Critical couplings of the tail 1/r⁴ + 4/r⁶ outside a hard core in two dimensions, from Birman–Schwinger traces

In the continuum in two dimensions, H = −∇² − g v(r) (ħ = 1, mass ½), with v(r) = 1/r⁴ + 4/r⁶ outside a hard core at r = 1, where the wavefunction vanishes. Bound states with |m| = 1 appear at couplings g₁ < g₂ < …. Bound the first two from the sums Tₙ = Σⱼ gⱼ⁻ⁿ, then repeat for |m| = 2 and for |m| = 3.

Bounds are rounded outwards (lower ones down, upper ones up). Percentages come from the printed numbers.

At zero energy the decaying radial function is f/r, with f″ − f′/r = −g v f and f(∞) = 1. It fits the core when the Jost function D(g) = f(1) vanishes. In f = Σ(−g)ⁿfₙ, with f₀ = 1, the step from v fₙ to fₙ₊₁ turns r^(−p) into r^(2−p)/((p − 2)p). With D = Σ(−g)ⁿdₙ:

v f₀ = 1/r⁴ + 4/r⁶
f₁ = 1/(8r²) + 1/(6r⁴)
d₁ = 1/8 + 1/6 = 7/24 ≈ 0.2916667
v f₁ = 1/(8r⁶) + 2/(3r⁸) + 2/(3r¹⁰)
f₂ = 1/(192r⁴) + 1/(72r⁶) + 1/(120r⁸)
d₂ = 1/192 + 1/72 + 1/120 = 79/2880 ≈ 0.02743056
v f₂ = 1/(192r⁸) + 5/(144r¹⁰) + 23/(360r¹²) + 1/(30r¹⁴)
f₃ = 1/(9216r⁶) + 1/(2304r⁸) + 23/(43200r¹⁰) + 1/(5040r¹²)
d₃ = 1/9216 + 1/2304 + 23/43200 + 1/5040 = 6161/4838400 ≈ 0.001273355
v f₃ = 1/(9216r¹⁰) + 1/(1152r¹²) + 49/(21600r¹⁴) + 11/(4725r¹⁶) + 1/(1260r¹⁸)
f₄ = 1/(737280r⁸) + 1/(138240r¹⁰) + 7/(518400r¹²) + 11/(1058400r¹⁴) + 1/(362880r¹⁶)
d₄ = 1/737280 + 1/138240 + 7/518400 + 11/1058400 + 1/362880 = 57293/1625702400 ≈ 0.00003524200
d₅ ≈ 6.479265×10⁻⁷, d₆ ≈ 8.489877×10⁻⁹

Decimals are shown rounded, and later steps use unrounded values. D is the determinant Π(1 − g/gⱼ) of a positive kernel, so T₁ = d₁, T₂ = d₁T₁ − 2d₂, and so on by Newton's identities:

T₂ = 49/576 − 79/1440 = 29/960 ≈ 0.03020833
T₃ = 203/23040 − 553/69120 + 6161/1612800 = 22403/4838400 ≈ 0.004630250
T₄ = 22403/16588800 − 2291/2764800 + 6161/16588800 − 57293/406425600 = 2831/3763200 ≈ 0.0007522853
T₅ ≈ 0.0001238329, T₆ ≈ 0.00002045170

Positivity means Tₙ^(−1/n) < g₁ < Tₙ₋₁/Tₙ. By Bonferroni's inequalities, the first zero of D cut off at order n is a lower bound for odd n and an upper one for even n. A validated node count gives 6.047533 < g₁ < 6.047534, and brackets give each printed bound's relative error, from the middle of that interval.

n | Tₙ^(−1/n) | Tₙ₋₁/Tₙ | zero at order n
1 | 3.42 (43%) | none | 3.42 (43%)
2 | 5.75 (4.9%) | 9.66 (60%) | none
3 | 5.999 (0.80%) | 6.53 (8.0%) | 5.63 (6.9%)
4 | 6.0381 (0.16%) | 6.16 (1.9%) | 6.120 (1.2%)
5 | 6.0455 (0.034%) | 6.076 (0.47%) | 6.0421 (0.090%)
6 | 6.04707 (0.0077%) | 6.0549 (0.12%) | 6.04786 (0.0054%)

Four traces also define a 2×2 Ritz problem, (T₁ − gT₂)(T₃ − gT₄) = (T₂ − gT₃)², or g² − 61.85063g + 340.5298 = 0. Its roots G₁ ≈ 6.10908 and G₂ ≈ 55.742 give g₁ ≤ 6.110, 1.8 times closer than T₃/T₄, and g₂ ≤ 55.8. Taking G₂⁻⁴ ≈ 1.04×10⁻⁷ out of T₄ raises that trace's bound from 6.03815 to g₁ ≥ 6.03836, which removes 2.2% of its error. Taking G₁⁻² ≈ 0.026795 out of T₂ gives g₂ ≥ 17.1, which is 22% below the node count's g₂ ≈ 21.816.

For |m| = 2, the divisor is (p − 2)(p + 2):
v f₀ = 1/r⁴ + 4/r⁶
f₁ = 1/(12r²) + 1/(8r⁴)
d₁ = 1/12 + 1/8 = 5/24 ≈ 0.2083333
v f₁ = 1/(12r⁶) + 11/(24r⁸) + 1/(2r¹⁰)
f₂ = 1/(384r⁴) + 11/(1440r⁶) + 1/(192r⁸)
d₂ = 1/384 + 11/1440 + 1/192 = 89/5760 ≈ 0.01545139
v f₂ = 1/(384r⁸) + 13/(720r¹⁰) + 103/(2880r¹²) + 1/(48r¹⁴)
f₃ = 1/(23040r⁶) + 13/(69120r⁸) + 103/(403200r¹⁰) + 1/(9216r¹²)
d₃ = 1/23040 + 13/69120 + 103/403200 + 1/9216 = 2881/4838400 ≈ 0.0005954448
d₄ = 1531/108380160
T₂ = 25/576 − 89/2880 = 1/80 = 0.0125
T₃ = 1/384 − 89/27648 + 2881/1612800 = 1417/1209600 ≈ 0.001171462
T₄ = 1417/5806080 − 89/460800 + 2881/23224320 − 1531/27095040 = 96289/812851200 ≈ 0.0001184583
Then g² − 92.57305g + 809.9538 = 0, so 9.585 ≤ g₁ ≤ 9.79 and, from T₂, 22.0 ≤ g₂ ≤ 82.8.

For |m| = 3, the divisor is (p − 2)(p + 4):
v f₀ = 1/r⁴ + 4/r⁶
f₁ = 1/(16r²) + 1/(10r⁴)
d₁ = 1/16 + 1/10 = 13/80 = 0.1625
v f₁ = 1/(16r⁶) + 7/(20r⁸) + 2/(5r¹⁰)
f₂ = 1/(640r⁴) + 7/(1440r⁶) + 1/(280r⁸)
d₂ = 1/640 + 7/1440 + 1/280 = 403/40320 ≈ 0.009995040
v f₂ = 1/(640r⁸) + 1/(90r¹⁰) + 29/(1260r¹²) + 1/(70r¹⁴)
f₃ = 1/(46080r⁶) + 1/(10080r⁸) + 29/(201600r¹⁰) + 1/(15120r¹²)
d₃ = 1/46080 + 1/10080 + 29/201600 + 1/15120 = 1601/4838400 ≈ 0.0003308945
v f₃ = 1/(46080r¹⁰) + 1/(5376r¹²) + 109/(201600r¹⁴) + 97/(151200r¹⁶) + 1/(3780r¹⁸)
f₄ = 1/(5160960r⁸) + 1/(860160r¹⁰) + 109/(43545600r¹²) + 97/(42336000r¹⁴) + 1/(1330560r¹⁶)
d₄ = 1/5160960 + 1/860160 + 109/43545600 + 97/42336000 + 1/1330560 ≈ 6.902217×10⁻⁶
T₂ = 169/6400 − 403/20160 = 2587/403200 ≈ 0.006416171
T₃ = 33631/32256000 − 5239/3225600 + 1601/1612800 = 13261/32256000 ≈ 0.0004111173
T₄ ≈ 0.00006680656 − 0.00006412988 + 0.00005377036 − 0.00002760887 ≈ 0.00002883817
Then g² − 127.9199g + 1601.138 = 0, so 13.646 ≤ g₁ ≤ 14.07 and, from T₂, 27.1 ≤ g₂ ≤ 113.9.

In these two cases node counts give g₁ ≈ 9.6151 and 13.715, and g₂ ≈ 29.292 and 37.161, so g₂/g₁ goes from 3.61 to 3.05 and 2.71. Bargmann's 1/T₁ now falls short of g₁ by 50% and 55%, and T₂^(−1/2) by 7.0% and 9.0%. Since 14.07 < 17.1, the first |m| = 3 level binds before the second |m| = 1 level.